Quantum Max Cut on a bipartite graph with 10 vertices and 15 edges

On 10 qubits, hᵢⱼ = (1 − SWAPᵢⱼ)/2 projects on a singlet. Bound the top eigenvalue λ of Σ hᵢⱼ over the 15 edges 1–2, 1–6, 2–3, 2–10, 3–4, 4–5, 4–7, 4–9, 5–6, 5–8, 6–7, 6–9, 7–8, 8–9, 8–10.

Bounds are rounded outwards (lower ones down, upper ones up). Percentages come from the printed bounds, and the share of λ that the cut achieves is rounded down.

Any state's score bounds λ from below. A maximum cut, {1,3,5,7,9,10} | {2,4,6,8}, takes every edge, and scores 15/2 as a product state. Singlets on the matching 2–10, 4–9, 5–8, 6–7 leave 1/4 on the other edges, and score 4 + 11/4 = 6.75.

From above, a star of d edges has Σh ≤ (d+1)/2, so the positive parts of 2⟨h⟩ − 1 form a fractional matching. Its dual, yᵢ + yⱼ ≥ 1 with y = 1 on {2,4,6,8} (0 elsewhere), gives λ ≤ (15 + 4)/2 = 9.5.

Squares of Hermitian operators are nonnegative, and expand by h² = h and {hᵢⱼ, hᵢₖ} = (hᵢⱼ + hᵢₖ − hⱼₖ)/2. Images are under the 36 symmetries generated by (7 9), (1 10)(6 8), (5 7) and (1 3)(4 6).
  (2 − (h₁,₂ + h₂,₃ + h₂,₁₀))² = 4 − 2(h₁,₂ + h₂,₃ + h₂,₁₀) − 0.5(h₁,₃ + h₁,₁₀ + h₃,₁₀), weight 5
  (5 − 2(h₁,₆ + h₅,₆ + h₆,₇ + h₆,₉))² = 25 − 10(h₁,₆ + h₅,₆ + h₆,₇ + h₆,₉) − 2(h₁,₅ + h₁,₇ + h₁,₉ + h₅,₇ + h₅,₉ + h₇,₉), weight 1, 3 images
The weighted sum is ≥ 0, with constant 5×4 + 3×25 = 95. Dropping non-edges, each coefficient of −h should reach 10:
  1–2, 2–3, 2–10: 5×2 = 10
  1–6, 3–4, 8–10: 10
  9 edges like 4–5: 10
So λ ≤ 95/10 = 9.5.

Diagonalization certifies 9.29865 ≤ λ ≤ 9.29866. Measured from the lower end, the stars are 2.2% off and these squares 2.2%. At level k of a hierarchy, a semidefinite program finds the best sum of squares of degree-k polynomials in Paulis or swaps:
  Pauli level 1 (10 moments): λ ≤ 15.0001, 61% off
  swap level 1 (69 moments): λ ≤ 9.3616, 0.68% off
  Pauli level 2 (69 moments, 0.1 s): λ ≤ 9.3203, 0.23% off
  swap level 1 plus products of two edges (142 moments, 0.2 s): λ ≤ 9.29884, 0.0020% off

Uncertified ⟨h⟩ at swap level 1 (in brackets, the top eigenstate), for one edge of each symmetry class: 0.66 (0.65) on 1–2, 0.61 (0.59) on 1–6, 0.62 (0.62) on 4–5.

Total spin 5 scores 0. For each lower total spin S, the top eigenvalue, and its bound from swap level 1 with ⟨hS²⟩ = S(S+1)⟨h⟩ imposed:
  S = 4, irrep [9,1], dimension 10 − 1 = 9: x/2 ≈ 3.347, where x³ − 12x² + 40x − 30 = 0; bound 3.347
  S = 3, irrep [8,2], dimension 45 − 10 = 35: 5.885; bound 6.021
  S = 2, irrep [7,3], dimension 120 − 45 = 75: 7.945; bound 8.084
  S = 1, irrep [6,4], dimension 210 − 120 = 90: 9.299; bound 9.348
  S = 0, irrep [5,5], dimension 252 − 210 = 42: 8.434; bound 8.544
Only S = 1 has a bound reaching λ.

By the printed squares alone, the cut achieves 7.5/9.5 ≥ 78.9% of λ.